Inner projections for two particles on a 4-sphere, with Lorentzian repulsion

Two spin-½ fermions on the surface of a 4-sphere in ℝ⁵ have H = −½(∇₁² + ∇₂²) + V, with V = 5/(0.25 + r²) along the chord r, for unit radius. E is the second level of symmetry ³P°, whose states are functions of r times z₁ − z₂.

Bounds are rounded outwards (lower ones down, upper ones up). Gaps come from the printed numbers.

Write the state as f(r) times the free state with orbital momenta 0 and 1. On f, H = 2 + K + V, and means ⟨…⟩ have the weight r⁵(4 − r²) on [0, 2]. Here Krᵏ = ¼k(k + 8) rᵏ − k(k + 4) rᵏ⁻², so Kr² = −12 + 5r² and Kr³ = −21r + (33/4)r³. Its levels are 0, 5, 12, 21, … ⟨Krᵏ⟩ = 0 and ⟨r⟩ = 32/21 give ⟨r²⟩ = 12/5, ⟨r³⟩ = 128/33, ⟨r⁴⟩ = 32/5, ⟨r⁵⟩ = 1536/143, ⟨r⁶⟩ = 128/7, ⟨r⁷⟩ = 2048/65 and ⟨r⁸⟩ = 384/7.

Schwarz's inequality gives V ≥ |g⟩⟨g|/⟨g²/V⟩ for any g. Choosing g = (K − ε)f makes this weaker repulsion solvable: it lifts as many of K's levels above ε as the quadratic form G = ⟨fg⟩ + ⟨g²/V⟩ has negative directions. Try f = 1 − (5/12)r², with Kf = 5 − (25/12)r² and 1/V = (0.25 + r²)/5:
⟨f²⟩ = ⟨1 − (5/6)r² + (25/144)r⁴⟩ = 1 − 2 + 10/9 = 1/9
⟨(0.25 + r²)f²⟩ = ⟨1/4 + (19/24)r² − (455/576)r⁴ + (25/144)r⁶⟩ = 1/4 + 19/10 − 91/18 + 200/63 = 113/420.
So G = (113/2100)(ε − 5)² − (1/9)(ε − 5), negative from 5.000 to 7.065. Hence E − 2 ≥ 7.064.

At ε = 7.71, one of two levels must be lifted:
f = 1 + 0.513r² − 0.554r³
g = −13.866 + 11.634r − 1.39023r² − 0.29916r³
⟨fg⟩ ≈ −0.920278
⟨g²/V⟩ ≈ 0.920012.
G ≈ −0.000266 < 0, so E − 2 ≥ 7.71. Bazley's projection on 2, 3, 4, 8 and 16 of K's eigenfunctions gives 7.384, 7.676, 7.7100, 7.718001 and 7.718045774.

Building f from the first n of 1, r², r³, …, with Rayleigh–Ritz in the same, encloses E − 2. Gaps are relative to V's shift of this level, about 2.72.
n | lower | upper | gap | time
3 | 7.7107 | 7.7201 | 0.35% | 60 ms
4 | 7.71760 | 7.71812 | 0.019% | 20 ms
6 | 7.7180428 | 7.7180461 | 0.00012% | 30 ms
8 | 7.71804521 | 7.71804582 | 2.2×10⁻⁵% | 40 ms
12 | 7.71804578134 | 7.71804578174 | 1.5×10⁻⁸% | 70 ms
So 9.71804578134 ≤ E ≤ 9.71804578174.